Freezing one spin at a time: a lower bound for a C₁₁H₁₁ anion with one square in the Hubbard model

The neutral parent is C₁₁H₁₁, with the SMILES [CH2]C1=CC(C(C=C)=CC=C)=C1. Its 11 carbons, numbered in that order, have one π orbital each, and the 11 bonds are 1–2–…–7, 8–9–10, 2–11, 4–11 and 5–8. The Hamiltonian is H = −t Σ hᵢⱼ + U Σ nᵢ↑nᵢ↓, where hᵢⱼ = Σσ (c†ᵢσ cⱼσ + h.c.) hops along a bond. Here t = 1 and U = 6, so energies are in units of t.

We bound E₀, the lowest energy of this finite lattice model with 12 π electrons, from below using only 11×11 matrices.

Bounds are rounded outwards (lower ones down, upper ones up), unless marked “about”. Gaps and percentages come from the printed numbers.

The Hückel levels are ±2.339, ±1.781, ±1.273, ±0.791, ±0.337 and 0, so 12 free electrons close a shell below a gap of 0.337. Minimizing the one-body part and the interaction separately gives about −7.04. From above, the best determinant found, which breaks spin symmetry with |n↑ − n↓| up to 0.94, gives 1.531 and a Lanczos vector of spin 1 over 213,444 determinants gives E₀ ≤ 0.125, a correlation energy of 1.406.

Every multiplet has a state with six electrons of each spin. Write H = H↑ + H↓, where H↑ has the up spins' one-body terms and half of the interaction. The down electrons don't move in H↑ (a Falicov–Kimball model), so its minimum is found by freezing them on six atoms, raising those by 3, and filling the lowest six levels. H↓ has the same minimum. There are 462 patterns, in 336 symmetry classes, and all were bounded in interval arithmetic in 0.03 s. These are the lowest eight and the highest two. A bond is cut if just one of its ends holds a frozen electron.

frozen on | equivalent patterns | bonds cut | moving electrons there | energy ≥
{2, 4, 5, 6, 8, 10} | 1 | 8 | 1.43 | −0.6515
{2, 4, 6, 8, 9, 10} | 1 | 9 | 1.46 | −0.6274
{2, 4, 5, 6, 8, 9} | 1 | 7 | 1.40 | −0.5898
{2, 4, 5, 6, 7, 9} | 1 | 8 | 1.43 | −0.5575
{2, 3, 4, 6, 9, 11} | 1 | 6 | 1.39 | −0.5516
{2, 4, 5, 7, 8, 9} | 1 | 8 | 1.44 | −0.5327
{2, 3, 4, 6, 8, 11} | 1 | 6 | 1.36 | −0.4904
{2, 4, 5, 7, 8, 10} | 1 | 9 | 1.47 | −0.4695
{1, 2, 6, 7, 9, 10} | 1 | 4 | 1.60 | 0.6019
{1, 2, 3, 8, 9, 10} | 2 | 3 | 1.39 | 0.6396

With {2, 4, 5, 6, 8, 10} frozen, the filled levels are −1.135, −0.587, −0.332, −0.148, 0 and 1.550, and the next is 3.046. Before rounding, the filled levels add up to the table's first energy, so E₀ ≥ 2×(−0.6515) = −1.3030. That closes 80% of the distance from −7.04 to the upper bound and leaves 102% of the correlation energy.

Nothing yet makes the frozen and the moving electrons share one density, as the two spins do at Sᶻ = 0 in any multiplet. Adding Σ wᵢ(nᵢ↑ − nᵢ↓) to H↑ and subtracting it from H↓ leaves H unchanged, and keeps the halves mirror images. A moving electron now pays wᵢ and a frozen one −wᵢ. The table gives mean densities per spin and atom for the pattern above, each rounded on its own, and tuned values of w, with w₁ = 0.

equivalent atoms | frozen | moving | trial state | w
1 | 0 | 0.94 | 0.52 | 0
2 | 1 | 0.16 | 0.53 | −0.17
3, 11 | 0 | 0.91 | 0.53 | −0.05
4 | 1 | 0.22 | 0.58 | −0.13
5 | 1 | 0.53 | 0.61 | −0.17
6 | 1 | 0.21 | 0.54 | −0.11
7 | 0 | 0.94 | 0.53 | −0.02
8 | 1 | 0.22 | 0.57 | −0.11
9 | 0 | 0.88 | 0.54 | −0.14
10 | 1 | 0.08 | 0.52 | −0.03

lowest patterns now | bonds cut | filled levels' sum ≥ | Σw over the pattern | energy ≥
{1, 4, 6, 8, 9, 10} | 7 | −0.8877 | −0.52 | −0.3677
{1, 3, 4, 5, 7, 9} | 8 | −0.8770 | −0.51 | −0.3670
{3, 5, 6, 7, 9, 11} | 8 | −0.9056 | −0.54 | −0.3656
{1, 3, 5, 6, 7, 9} | 7 | −0.8548 | −0.49 | −0.3648
{3, 5, 6, 7, 10, 11} | 7 | −0.7931 | −0.43 | −0.3631
{1, 2, 3, 5, 7, 10} | 7 | −0.8026 | −0.44 | −0.3626

So E₀ ≥ 2×(−0.3677) = −0.7354, and the gap shrinks by 40%, to 61% of the correlation energy. For other U and electron numbers N the same steps give:

U | N | a lowest pattern at w = 0 | bonds cut | E₀ ≥ | with tuned w | E₀ ≤ (determinant)
−4 | 12 | {1, 3, 5, 7, 9, 11} | 11 | −31.070 | −30.795 | −28.986
0.5 | 12 | {2, 4, 6, 8, 9, 10} | 9 | −11.619 | −11.450 | −11.355
2 | 12 | {2, 4, 6, 8, 9, 10} | 9 | −8.095 | −7.669 | −6.625
4 | 12 | {2, 4, 6, 8, 9, 10} | 9 | −4.380 | −3.851 | −1.848
8 | 12 | {2, 4, 5, 6, 8, 10} | 8 | 1.411 | 1.970 | 4.244
16 | 12 | {2, 3, 4, 5, 9, 11} | 5 | 10.601 | 11.186 | 13.113
6 | 10 | {1, 3, 7, 9, 11} | 8 | −7.303 | −6.736 | −4.469
6 | 14 | {2, 3, 4, 5, 6, 8, 9} | 5 | 8.654 | 9.390 | 11.946